A metal ion with 15 nuclei, in a field

An electron spin 1/2 has H = 300 Sᶻ + Σ A S·I (model values, MHz) with 6 × ¹⁴N (I = 1, A = 12), 2 × ¹⁹F (I = 1/2, A = 1), 2 × ¹⁹F (I = 1/2, A = −2), 2 × ¹H (I = 1/2, A = −5), 2 × ¹⁹F (I = 1/2, A = −6) and 1 × ⁵¹V (I = 7/2, A = −50). Bound the lowest energy E at M = Sᶻ + Σ Iᶻ = −10, 0 and 10.

Bounds are rounded outwards (lower ones down, upper ones up), and the pieces' minima and the coefficients in Hψ/ψ are rounded down. Gains and percentages come from the printed bounds.

A star of bonds has no sign problem, so by Perron–Frobenius each group's total spin K is maximal in the lowest state, K = (6, 1, 1, 1, 1, 7/2). Give each a piece A S·K + βSᶻ − μm, with m = Sᶻ + Kᶻ. These sum to H − μM if Σβ = 300 + 5μ, and then E ≥ μM + the sum of their minima. Their lower Breit–Rabi levels are −A/4 − μm − ½√(A²(K+½)² + 2Aβm + β²), or AK/2 ± β/2 − μm in the stretched states m = ±(K+½). With μ = 0, β = (288, 12, 0, 0, 0, 0) gives E ≥ −181.217 − 6.540 − 1.000 − 2.500 − 3.000 − 87.500 = −281.757 at every M.

Barta's bound is E ≥ min Hψ/ψ for any ψ > 0, with the off-diagonal elements made negative. View a group as 2K qubits with n up, and take ψ = Π zⁿ. To the diagonal energy, flip-flops add −Σ|A|z(2K − n)/2 with the electron up, and −Σ|A|n/(2z) with it down.

M = −10. The basis state Sᶻ = −1/2, Kᶻ = (−2, −1, −1, −1, −1, −7/2) gives E ≤ −(300 − 12×2 − 1×1 + 2×1 + 5×1 + 6×1 + 50×7/2)/2 = −231.5. With μ = −6.5 the minima are:
  A = 12, β = 344.4, at m = −5/2: −3 − 16.25 − ½√(78² − 20664 + 344.4²) ≥ −180.520
  A = 1, β = −5.4, at m = −3/2 (stretched): 0.5 + 2.7 − 9.75 ≥ −6.550
  A = −2, β = −8.2, at m = −3/2 (stretched): −1 + 4.1 − 9.75 ≥ −6.650
  A = −5, β = −10.1, at m = −3/2 (stretched): −2.5 + 5.05 − 9.75 ≥ −7.200
  A = −6, β = −10.6, at m = −3/2 (stretched): −3 + 5.3 − 9.75 ≥ −7.450
  A = −50, β = −42.6, at m = −4 (stretched): −87.5 + 21.3 − 26 ≥ −92.200
So E ≥ −180.520 − 6.550 − 6.650 − 7.200 − 7.450 − 92.200 + 65 = −235.57. With z = (4, 0.072, 0.12, 0.25, 0.29, 0.77), Hψ/ψ is at least:
  electron up, Σn = 3: −218.552 + 30n₁ + 0.536n₂ − 0.88n₃ − 1.875n₄ − 2.13n₅ − 5.75n₆, least at (0, 0, 0, 0, 0, 3): −235.802
  electron down, Σn = 4: −207.5 − 7.5n₁ − 7.445n₂ − 7.334n₃ − 7.5n₄ − 7.345n₅ − 7.468n₆, least at (4, 0, 0, 0, 0, 0): −237.5
So E ≥ −237.5 by Barta. Diagonalizing 154 states certifies [−235.5647, −235.5646], with ⟨Kᶻ⟩ ≈ (−2.07, −1.00, −1.00, −1.00, −1.00, −3.44).

M = 0. The basis state Sᶻ = −1/2, Kᶻ = (6, 1, −1, −1, −1, −7/2) gives E ≤ −(300 + 12×6 + 1×1 + 2×1 + 5×1 + 6×1 + 50×7/2)/2 = −280.5. With μ = 0 the minima are:
  A = 12, β = 288, at m = 11/2: −3 − ½√(78² + 38016 + 288²) ≥ −181.217
  A = 1, β = 12, at m = 1/2: −0.25 − ½√(1.5² + 12 + 12²) ≥ −6.540
  A = −2, β = 0, at m = −3/2 (stretched): −1 + 0 ≥ −1.000
  A = −5, β = 0, at m = −3/2 (stretched): −2.5 + 0 ≥ −2.500
  A = −6, β = 0, at m = −3/2 (stretched): −3 + 0 ≥ −3.000
  A = −50, β = 0, at m = −4 (stretched): −87.5 + 0 ≥ −87.500
So E ≥ −181.217 − 6.540 − 1.000 − 2.500 − 3.000 − 87.500 = −281.757. With z = (4.3, 4.3, 1, 1, 1, 1), Hψ/ψ is at least:
  electron up, Σn = 13: −294.4 + 31.8n₁ + 2.65n₂, least at (0, 0, 2, 2, 2, 7): −294.4
  electron down, Σn = 14: −207.5 − 7.396n₁ − 0.617n₂, least at (12, 2, 0, 0, 0, 0): −297.486
So E ≥ −297.486 by Barta. Diagonalizing 1282 states certifies [−281.56452, −281.56451], with ⟨Kᶻ⟩ ≈ (5.98, 1.00, −1.00, −1.00, −1.00, −3.49).

M = 10. The basis state Sᶻ = −1/2, Kᶻ = (6, 1, 1, 1, 1, 1/2) gives E ≤ −(300 + 12×6 + 1×1 − 2×1 − 5×1 − 6×1 − 50×1/2)/2 = −167.5. With μ = 22 the minima are:
  A = 12, β = −1.2, at m = 11/2: −3 − 121 − ½√(78² − 158.4 + 1.2²) ≥ −162.494
  A = 1, β = 21, at m = 1/2: −0.25 − 11 − ½√(1.5² + 21 + 21²) ≥ −22.024
  A = −2, β = 23.9, at m = 3/2 (stretched): −1 + 11.95 − 33 ≥ −22.050
  A = −5, β = 26.5, at m = 1/2: 1.25 − 11 − ½√(7.5² − 132.5 + 26.5²) ≥ −22.260
  A = −6, β = 27.3, at m = 1/2: 1.5 − 11 − ½√(9² − 163.8 + 27.3²) ≥ −22.370
  A = −50, β = 312.5, at m = 0: 12.5 − ½√(200² + 312.5²) ≥ −173.011
So E ≥ −162.494 − 22.024 − 22.050 − 22.260 − 22.370 − 173.011 + 220 = −204.209. With z = (11.18, 145.2, 74.09, 30.23, 25.36, 3.924), Hψ/ψ is at least:
  electron up, Σn = 23: −1880.85 + 73.08n₁ + 73.1n₂ + 73.09n₃ + 73.075n₄ + 73.08n₅ + 73.1n₆, least at (12, 2, 2, 2, 2, 3): −199.9
  electron down, Σn = 24: −207.5 − 6.537n₁ − 0.504n₂ + 0.986n₃ + 2.417n₄ + 2.881n₅ + 18.628n₆, least at (12, 2, 2, 2, 2, 4): −199.872
So E ≥ −199.9 by Barta. Diagonalizing 154 states certifies [−195.745, −195.744], with ⟨Kᶻ⟩ ≈ (5.95, 1.00, 1.00, 1.00, 1.00, 0.48).

Each bound's distance from the upper end of E's enclosure, relative to that end's gain below the basis state. The last two bounds optimize a log ψ that is quadratic in the n's:
M | gain | pieces | Barta | quadratic, lower | quadratic, upper
−10 | 4.0646 | 0.13% | 48% | −235.5647 (<0.01%) | −235.5646 (<0.01%)
0 | 1.06451 | 18% | 1496% | −281.71 (14%) | −281.56445 (<0.01%)
10 | 28.244 | 30% | 15% | −196.43 (2.4%) | −195.741 (0.011%)